Rydberg blockade on a 26-site patch of the triangular lattice, at detuning Δ = 1

26 atoms sit on a triangular grid of spacing 1 (dots are empty):
 .   .   1   2   3   .
   .   4   5   6   7   8
 .   9  10  11  12  13
  14  15  16  17  18   .
19  20  21  22  23   .
   .  24  25  26   .   .
A radius of 1.3 blockades 59 pairs. No such pair may be doubly excited. In units of half the Rabi frequency, H = −Σ σˣᵢ − Δk on the allowed configurations, where k counts excited atoms and Δ = 1. Bound the lowest energy E₀.

Bounds, including those on Hψ/ψ, ⟨k⟩ and the cliques' levels, are rounded outwards (lower ones down, upper ones up). Widths come from the printed bounds.

Keeping the blockade only inside the cliques {1,4,5}, {2,3,6}, {7,8,13}, {9,10,15}, {11,16}, {12,17,18}, {14,19,20}, {21,24,25}, {22,23,26} enlarges the space, which can only lower the energy. Each clique is then a superatom whose drive grows as √size, with lowest level −(1 + √(1 + 4×3))/2 > −2.303 and −(1 + √(1 + 4×2))/2 = −2, so E₀ ≥ −8×2.303 − 2 = −20.424.

Off-diagonal elements are ≤ 0, so E₀ ≥ min Hψ/ψ for any ψ > 0 (Barta). The N(k) configurations with k excitations leave at most F(k) atoms free to be excited. Take ψ = 0.78ᵏ. Then Hψ/ψ (last column) is lowest for an excited set that leaves the most free:
k | N | such a set | its free atoms | F | −k/0.78 − k − 0.78F ≥
0 | 1 | {} | {1…26} | 26 | −20.28
1 | 26 | {8} | {1…6,9,10,11,12,14…26} | 23 | −20.23
2 | 266 | {3,8} | {1,4,5,9,10,11,12,14…26} | 20 | −20.17
3 | 1382 | {1,3,8} | {9,10,11,12,14…26} | 17 | −20.11
4 | 3934 | {1,3,8,19} | {9,10,11,12,15,16,17,18,21…26} | 14 | −20.05
5 | 6198 | {1,3,8,9,19} | {11,12,16,17,18,21…26} | 11 | −20
6 | 5237 | {1,3,8,9,19,24} | {11,12,16,17,18,22,23,26} | 8 | −19.94
7 | 2200 | {1,3,8,9,11,18,19} | {21,22,24,25,26} | 5 | −19.88
8 | 397 | {1,3,8,9,11,18,19,24} | {22,26} | 2 | −19.82
9 | 22 | {1,3,8,9,11,18,19,21,26} | {} | 0 | −20.54
So this ψ gives E₀ ≥ −20.54. From above, ψ = 0.8ᵏ weights the rows by N×0.64ᵏ ≈ 1, 16.6, 109, 362, 660, 666, 360, 96.8, 11.2, 0.396. The unrounded weights give ⟨k⟩ ≥ 4.476, so E₀ ≤ −(1 + 2/0.8)⟨k⟩ ≤ −15.66.

Now let ψ be any function of k. Barta gives E₀ ≥ −19.97 if every ratio r(k) = ψ(k+1)/ψ(k) has F(k)r(k) ≤ 19.97 − k − k/r(k−1). Rounding each down:
  r(0) = 19.97/26 → 0.768
  r(1) = (19.97 − 1 − 1/0.768)/23 → 0.768
  r(2) = (19.97 − 2 − 2/0.768)/20 → 0.768
  r(3) = (19.97 − 3 − 3/0.768)/17 → 0.768
  r(4) = (19.97 − 4 − 4/0.768)/14 → 0.768
  r(5) = (19.97 − 5 − 5/0.768)/11 → 0.769
  r(6) = (19.97 − 6 − 6/0.769)/8 → 0.77
  r(7) = (19.97 − 7 − 7/0.77)/5 → 0.775
  r(8) = (19.97 − 8 − 8/0.775)/2 → 0.823
and finally 19.97 − 9 − 9/0.823 ≈ 0.034 ≥ 0. This is a tridiagonal eigenproblem with squared off-diagonals (k+1)F(k) = 26, 46, 60, 68, 70, 66, 56, 40, 18. Rayleigh's upper bound replaces F(k) by its mean (k+1)N(k+1)/N(k), giving 26, 2²×266/26 ≈ 40.9, 3²×1382/266 ≈ 46.8, 4²×3934/1382 ≈ 45.5, 5²×6198/3934 ≈ 39.4, 6²×5237/6198 ≈ 30.4, 7²×2200/5237 ≈ 20.6, 8²×397/2200 ≈ 11.5, 9²×22/397 ≈ 4.49.

Or each excited atom brings its own factor:
atoms | neighbours | factor | true occupation ≈
8, 19 | 8: {7,13} | 0.88 | 0.59
1, 26 | 1: {2,4,5} | 0.76 | 0.37
3, 24 | 3: {2,6,7} | 0.84 | 0.50
2, 25 | 2: {1,3,5,6} | 0.79 | 0.07
4, 23 | 4: {1,5,9,10} | 0.79 | 0.13
9, 18 | 9: {4,10,14,15} | 0.88 | 0.33
13, 14 | 13: {7,8,12,18} | 0.62 | 0.04
7, 20 | 7: {3,6,8,12,13} | 0.79 | 0.03
5, 22 | 5: {1,2,4,6,10,11} | 0.76 | 0.09
6, 21 | 6: {2,3,5,7,11,12} | 0.68 | 0.05
10, 17 | 10: {4,5,9,11,15,16} | 0.62 | 0.04
11, 16 | 11: {5,6,10,12,16,17} | 0.84 | 0.22
12, 15 | 12: {6,7,11,13,17,18} | 0.79 | 0.17
Of the 19,663 configurations, none is worse than the first of these three:
  none excited, all free: −4×0.76 − 8×0.79 − 4×0.84 − 2×0.68 − 4×0.88 − 4×0.62 ≥ −20.080
  {2,4,7,11,15,18,19,22,24} excited, none free: −9 − 4/0.79 − 2/0.84 − 2/0.88 − 1/0.76 ≥ −20.033
  {1,3,8,9,12,16,20,23,25} excited, none free: −9 − 1/0.76 − 2/0.84 − 2/0.88 − 4/0.79 ≥ −20.033
So E₀ ≥ −20.080, against −20.54 with one factor.

Barta's and Rayleigh's bounds, each optimized separately, with parameters counted after symmetry and widths relative to the 7.5733 that driving provably gains below −9:
  ψ(k), from the two tridiagonal eigenvalues (9 parameters): [−19.9647, −15.7353], 56%
  a factor per excited atom (13 parameters, 0.2 s): [−20.0484, −16.4390], 48%
  × a function of k (21 parameters, 0.3 s): [−18.7492, −16.4554], 30%
  × a factor per free atom (33 parameters, 0.8 s): [−17.2442, −16.5507], 9.2%
  × pair factors at distance 2 in the blockade graph (71 parameters, 7 s): [−16.9953, −16.5595], 5.8%
  eigenvector (all 19,663 configurations): [−16.5734, −16.5733]

Elsewhere ψ(k) gives [−5.60, −5.14] at Δ = −4, [−15.02, −11.98] at Δ = 0, [−26.05, −21.21] at Δ = 2 and [−180.91, −180.22] at Δ = 20. For large Δ the ends approach −9Δ − 18/Δ and −9Δ − 4.49/Δ.